Rydberg blockade on a 23-site patch of the square lattice, at detuning Δ = 0

23 atoms sit on a square grid of spacing 1 (dots are empty):
  .  .  .  .  .  1  .
  .  .  .  2  3  4  5
  .  .  6  7  8  9  .
  . 10 11 12 13 14  .
  . 15 16 17 18  .  .
 19 20 21 22  .  .  .
  . 23  .  .  .  .  .
A radius of 2.1 blockades 84 pairs. No such pair may be doubly excited. In units of half the Rabi frequency, H = −Σ σˣᵢ − Δk on the allowed configurations, where k counts excited atoms and Δ = 0. Bound the lowest energy E₀.

Bounds, including those on Hψ/ψ, ⟨k⟩ and the cliques' levels, are rounded outwards (lower ones down, upper ones up). Widths come from the printed bounds.

Keeping the blockade only inside the cliques {1,3,4,5,9}, {2,7}, {6,10,11,16}, {8,12,13,14,18}, {15,19,20,21,23}, {17,22} enlarges the space, which can only lower the energy. Each clique is then a superatom whose drive grows as √size, with lowest level −√5 > −2.237, −√4 = −2 and −√2 > −1.415, so E₀ ≥ −3×2.237 − 2 − 2×1.415 = −11.541.

Off-diagonal elements are ≤ 0, so E₀ ≥ min Hψ/ψ for any ψ > 0 (Barta). The N(k) configurations with k excitations leave at most F(k) atoms free to be excited. Take ψ = 0.51ᵏ. Then Hψ/ψ (last column) is lowest for an excited set that leaves the most free:
k | N | such a set | its free atoms | F | −k/0.51 − 0.51F ≥
0 | 1 | {} | {1…23} | 23 | −11.73
1 | 23 | {1} | {2,6,7,8,10…23} | 18 | −11.15
2 | 169 | {1,2} | {10,11,13…23} | 13 | −10.56
3 | 475 | {1,2,14} | {10,11,15,16,17,19…23} | 10 | −10.99
4 | 510 | {1,2,10,14} | {17,19,21,22,23} | 5 | −10.4
5 | 194 | {1,2,10,13,22} | {19,23} | 2 | −10.83
6 | 20 | {1,2,10,13,19,22} | {} | 0 | −11.77
So this ψ gives E₀ ≥ −11.77. From above, ψ = 0.45ᵏ weights the rows by N×0.2025ᵏ ≈ 1, 4.66, 6.93, 3.94, 0.858, 0.0661, 0.00138. The unrounded weights give ⟨k⟩ ≥ 1.954, so E₀ ≤ −(2/0.45)⟨k⟩ ≤ −8.68.

Now let ψ be any function of k. Barta gives E₀ ≥ −10.78 if every ratio r(k) = ψ(k+1)/ψ(k) has F(k)r(k) ≤ 10.78 − k/r(k−1). Rounding each down:
  r(0) = 10.78/23 → 0.4686
  r(1) = (10.78 − 1/0.4686)/18 → 0.4803
  r(2) = (10.78 − 2/0.4803)/13 → 0.5089
  r(3) = (10.78 − 3/0.5089)/10 → 0.4884
  r(4) = (10.78 − 4/0.4884)/5 → 0.5179
  r(5) = (10.78 − 5/0.5179)/2 → 0.5628
and finally 10.78 − 6/0.5628 ≈ 0.12 ≥ 0. This is a tridiagonal eigenproblem with squared off-diagonals (k+1)F(k) = 23, 36, 39, 40, 25, 12. Rayleigh's upper bound replaces F(k) by its mean (k+1)N(k+1)/N(k), giving 23, 2²×169/23 ≈ 29.4, 3²×475/169 ≈ 25.3, 4²×510/475 ≈ 17.2, 5²×194/510 ≈ 9.51, 6²×20/194 ≈ 3.71.

Or each excited atom brings its own factor:
atoms | neighbours | factor | true occupation ≈
1, 5, 19, 23 | 1: {3,4,5,9} | 0.51 | 0.18
2, 10, 14, 22 | 2: {3,4,6,7,8,12} | 0.64 | 0.19
4, 20 | 4: {1,2,3,5,8,9,14} | 0.45 | 0.04
6, 18 | 6: {2,7,8,10,11,12,16} | 0.47 | 0.07
3, 9, 15, 21 | 3: {1,2,4,5,7,8,9,13} | 0.37 | 0.04
7, 11, 13, 17 | 7: {2,3,6,8,9,11,12,13,17} | 0.48 | 0.07
8, 16 | 8: {2,3,4,6,7,9,12,13,14,18} | 0.32 | 0.03
12 | 12: {2,6,7,8,10,11,13,14,16,17,18,22} | 0.19 | 0.01
Of the 1392 configurations, none is worse than the first of these three:
  {3,6,14,17,20} excited, none free: −1/0.37 − 1/0.47 − 1/0.64 − 1/0.48 − 1/0.45 ≥ −10.699
  {1,2,13,16,19} excited, none free: −2/0.51 − 1/0.64 − 1/0.48 − 1/0.32 ≥ −10.693
  {1,2,10,14,17,19} excited, none free: −2/0.51 − 3/0.64 − 1/0.48 ≥ −10.693
So E₀ ≥ −10.699, against −11.77 with one factor.

Barta's and Rayleigh's bounds, each optimized separately, with parameters counted after symmetry and widths relative to the 9.0348 that driving provably gains:
  ψ(k), from the two tridiagonal eigenvalues (6 parameters): [−10.7788, −8.7316], 23%
  a factor per excited atom (8 parameters): [−10.6815, −9.0014], 19%
  × a function of k (13 parameters): [−9.8224, −9.0143], 8.9%
  × a factor per free atom (20 parameters): [−9.1983, −9.0332], 1.8%
  × pair factors at distance 2 in the blockade graph (42 parameters, 0.1 s): [−9.0964, −9.0340], 0.69%
  eigenvector (all 1392 configurations): [−9.0349, −9.0348]

Eigenvectors also give E₀ ≥ −8.5119 at Δ = −0.25 and −9.6155 at 0.25. By concavity in Δ, the ground state's ⟨k⟩ lies between 4(9.0348 − 8.5119) = 2.0916 and 4(9.6155 − 9.0348) = 2.3228.